Casimir bounds for Mn₉ as a 9-site fragment of the face-centred cubic lattice

All 9 sites are Mn³⁺ (s = 2). H = Σ J Sᵢ·Sⱼ over 14 bonds (model values, cm⁻¹):
J = 12 on 1–2, 1–5, 2–3, 2–4, 2–5, 2–6, 3–6, 4–6, 5–7, 5–8, 5–9, 6–9, 7–9, 8–9
Bound E₀, the lowest of its 1,953,125 energies, by splitting H into solvable pieces.

Bounds are rounded outwards (lower ones down, upper ones up). Gaps, the slack and its shares come from the printed numbers.

If H is a sum of pieces, E₀ is at least the sum of their lowest eigenvalues. S(A) sums the spins on the sites A, so S(A)² = Σ s(s+1) + 2Σ Sᵢ·Sⱼ. Two such spins of sizes a and b, coupled to c (written a ⊗ b → c), have S(A)·S(B) = [c(c+1) − a(a+1) − b(b+1)]/2. Images are under the 8 symmetries generated by (7 8), (3 4) and (2 5)(3 7)(4 8)(6 9).

Minimizing each bond, E₀ ≥ −14×12×2×(2 + 1) = −1008. That would need S₂·S(1,3,4,5,6) = −5×6 = −30, below its minimum −22.

A star is a site with some of its neighbours. A linear program shares the couplings among stars:
  6 S₂·S(1,3,4,5,6) ≥ −6×2×(10 + 1) = −132; likewise S₅·S(1,2,7,8,9)
  6 S₂·S(1,3,4,6) ≥ −6×2×(8 + 1) = −108; likewise S₅·S(1,7,8,9)
  6 S₆·S(3,4,9) ≥ −6×2×(6 + 1) = −84; likewise S₉·S(6,7,8)
  6 S₆·S(3,4) ≥ −6×2×(4 + 1) = −60; likewise S₉·S(7,8)
Pairs in several pieces get their full J: 2×6 = 12 on 1–2, 2–3, 2–5, 2–6, 3–6, 6–9 (and pairs equivalent by symmetry). So E₀ ≥ −2×132 − 2×108 − 2×84 − 2×60 = −768. No weights do better: ⟨Sᵢ·Sⱼ⟩ = −4 on 1–2, 1–5, 2–5, 2–6, 5–9, 6–9; −5 on 2–3, 2–4, 3–6, 4–6, 5–7, 5–8, 7–9, 8–9 obeys all such inequalities at this energy. But it makes S(2,3,6)² = 18 + 2×(−2×5 − 4) = −10, below its minimum 0.

Adding triangles:
  6 S₆·S(3,4,9) ≥ −6×2×(6 + 1) = −84; likewise S₉·S(6,7,8)
  6 S(1,2,5)² ≥ 0
  6 S₂·S(3,4) ≥ −6×2×(4 + 1) = −60; likewise S₅·S(7,8)
  3 S(2,3,6)² ≥ 0; likewise S(2,4,6)², S(5,7,9)² and S(5,8,9)²
Pairs in several pieces get their full J: 2×6 = 12 on 2–3, 2–6, 3–6, 6–9 (and pairs equivalent by symmetry). Subtract the squares' s(s+1) terms, 54×6 = 324. So E₀ ≥ −2×84 − 2×60 − 324 = −612. Bicliques such as S(2,6)·S(3,4) gain nothing.

S(A)², S(B)² and S(A)·S(B) commute, so mixed pieces are solvable too, bonded or not:
  6 S₂·S(1,3,4,5,6) + 1.5 S(1,3,4,5,6)² is least at 2 ⊗ 4 → 2: 6×(−10) + 1.5×20 = −30 [2 images]
  −3 S(1,2)·S(7,8,9) + 1.5 S(1,2)² + S(7,8,9)² is least at 4 ⊗ 6 → 10: −3×24 + 1.5×20 + 42 = 0 [2 images]
  6 S₆·S(2,3,4,9) + 1.5 S(2,3,4,9)² is least at 2 ⊗ 4 → 2: 6×(−10) + 1.5×20 = −30 [2 images]
  0.5 S(2,3,4,6)² ≥ 0; likewise S(5,7,8,9)²
  −3 S₆·S(5,7,8) + S(5,7,8)² is least at 2 ⊗ 3 → 5: −3×6 + 12 = −6 [2 images]
  −S₂·S₆ ≥ −2×2 = −4; likewise S₅·S₉
  −11 S₃·S₄ ≥ −11×2×2 = −44; likewise S₇·S₈
Pairs in several pieces get their full J: 6 + 2×3 = 12 on 1–2; 3 − 3 = 0 on 1–3, 1–6, 2–7, 3–9; 6 + 3 + 2 + 1 = 12 on 2–3, 3–6; 2×6 = 12 on 2–5, 6–9; 2×6 + 1 − 1 = 12 on 2–6; 2×3 − 2×3 = 0 on 2–9; 2×3 + 2×2 + 1 − 11 = 0 on 3–4 (and pairs equivalent by symmetry). Subtract the squares' s(s+1) terms, 49×6 = 294. So E₀ ≥ −2×30 − 2×30 − 2×6 − 2×4 − 2×44 − 294 = −522.

Any state's mean energy bounds E₀ from above. A collinear state with 2, 6, 7, 8 down frustrates 1–5, 2–6, 5–9 and gives −11×48 + 3×48 = −384. In a coupled state Sᵢ acts as gᵢS(A) (projection theorem), with g = 1 at first. Joining A to B adds the energy K times the product S(A)·S(B), where K = Σ J gᵢgⱼ over the bonds between them:
  Align S(3,4,9) to 6: g = 1/3.
  Align S(7,8) to 4: g = 1/2.
  S(3,4,9) with S₆, 6 ⊗ 2 → 4: product (20 − 42 − 6)/2 = −14, K = 3×12×(1/3) = 12, energy −168; g scales by (42 − 14)/20 = 7/5 and −2/5.
  S(3,4,6,9) with S₅, 4 ⊗ 2 → 6: product (42 − 20 − 6)/2 = 8, K = 12×(7/15) = 5.6, energy 44.8; g scales by (20 + 8)/42 = 2/3 and 1/3.
  S(3,4,5,6,9) with S(7,8), 6 ⊗ 4 → 2: product (6 − 42 − 20)/2 = −28, K = 2×12×(1/3)×(1/2) + 2×12×(14/45)×(1/2) = 116/15, energy −3248/15; g scales by (42 − 28)/6 = 7/3 and −4/3.
  S₂ with S(3…9), 2 ⊗ 2 → 1: product (2 − 6 − 6)/2 = −5, K = 2×12×(98/135) + 12×(7/9) + 12×(−28/45) = 868/45, energy −868/9; g scales by 1/2 and 1/2.
  S₁ with S(2…9), 2 ⊗ 1 → 1: product (2 − 6 − 2)/2 = −3, K = 12×(1/2) + 12×(7/18) = 32/3, energy −32.
So E₀ ≤ −168 + 44.8 − 3248/15 − 868/9 − 32 = −21068/45, with S = 1.

method | certified E₀ | relative gap to −495.36
14 bonds | ≥ −1008.00 | 103%
+ 79 stars | ≥ −768.00 | 55%
+ 5 triangles | ≥ −612.00 | 24%
+ 3 bicliques | ≥ −612.00 | 24%
14 pieces as above | ≥ −522.00 | 5.4%
best mixed pieces found (0.2 s) | ≥ −514.74 | 3.9%
SDP, ⟨O†O⟩ ≥ 0 for O linear in the spins (13 moments, <0.1 s) | ≥ −611.69 | 23%
SDP, O quadratic (181 moments, 0.2 s) | ≥ −500.99 | 1.1%
collinear | ≤ −384.00 | 22%
coupled | ≤ −468.17 | 5.5%
matrix-product state (80 multiplets kept, S = 2, 1 s) | ≤ −495.36 | 0

Uncertified ⟨Sᵢ·Sⱼ⟩, averaged over images, in the matrix-product state (coupled state in brackets): −2.55 (−1.33) on 1–2, −4.39 (−4.15) on 2–3, −2.15 (−3.89) on 2–5, 2.94 (3.42) on 2–6, −4.46 (−4.51) on 3–6, −4.50 (−4.67) on 6–9. The last split's slack, −495.36 + 522 = 26.64, divides among its pieces by how far their means in that state (from unrounded correlations) exceed their minima:
piece | mean | minimum | share with images
−3 S(1,2)·S(7,8,9) + 1.5 S(1,2)² + S(7,8,9)² | 4.9 | 0 | 37%
6 S₂·S(1,3,4,5,6) + 1.5 S(1,3,4,5,6)² | −27.05 | −30 | 22%
6 S₆·S(2,3,4,9) + 1.5 S(2,3,4,9)² | −28.0 | −30 | 15%
0.5 S(2,3,4,6)² | 1.23 | 0 | 9%
−3 S₆·S(5,7,8) + S(5,7,8)² | −4.84 | −6 | 9%
−S₂·S₆ | −2.94 | −4 | 8%
−11 S₃·S₄ | −44 | −44 | 0%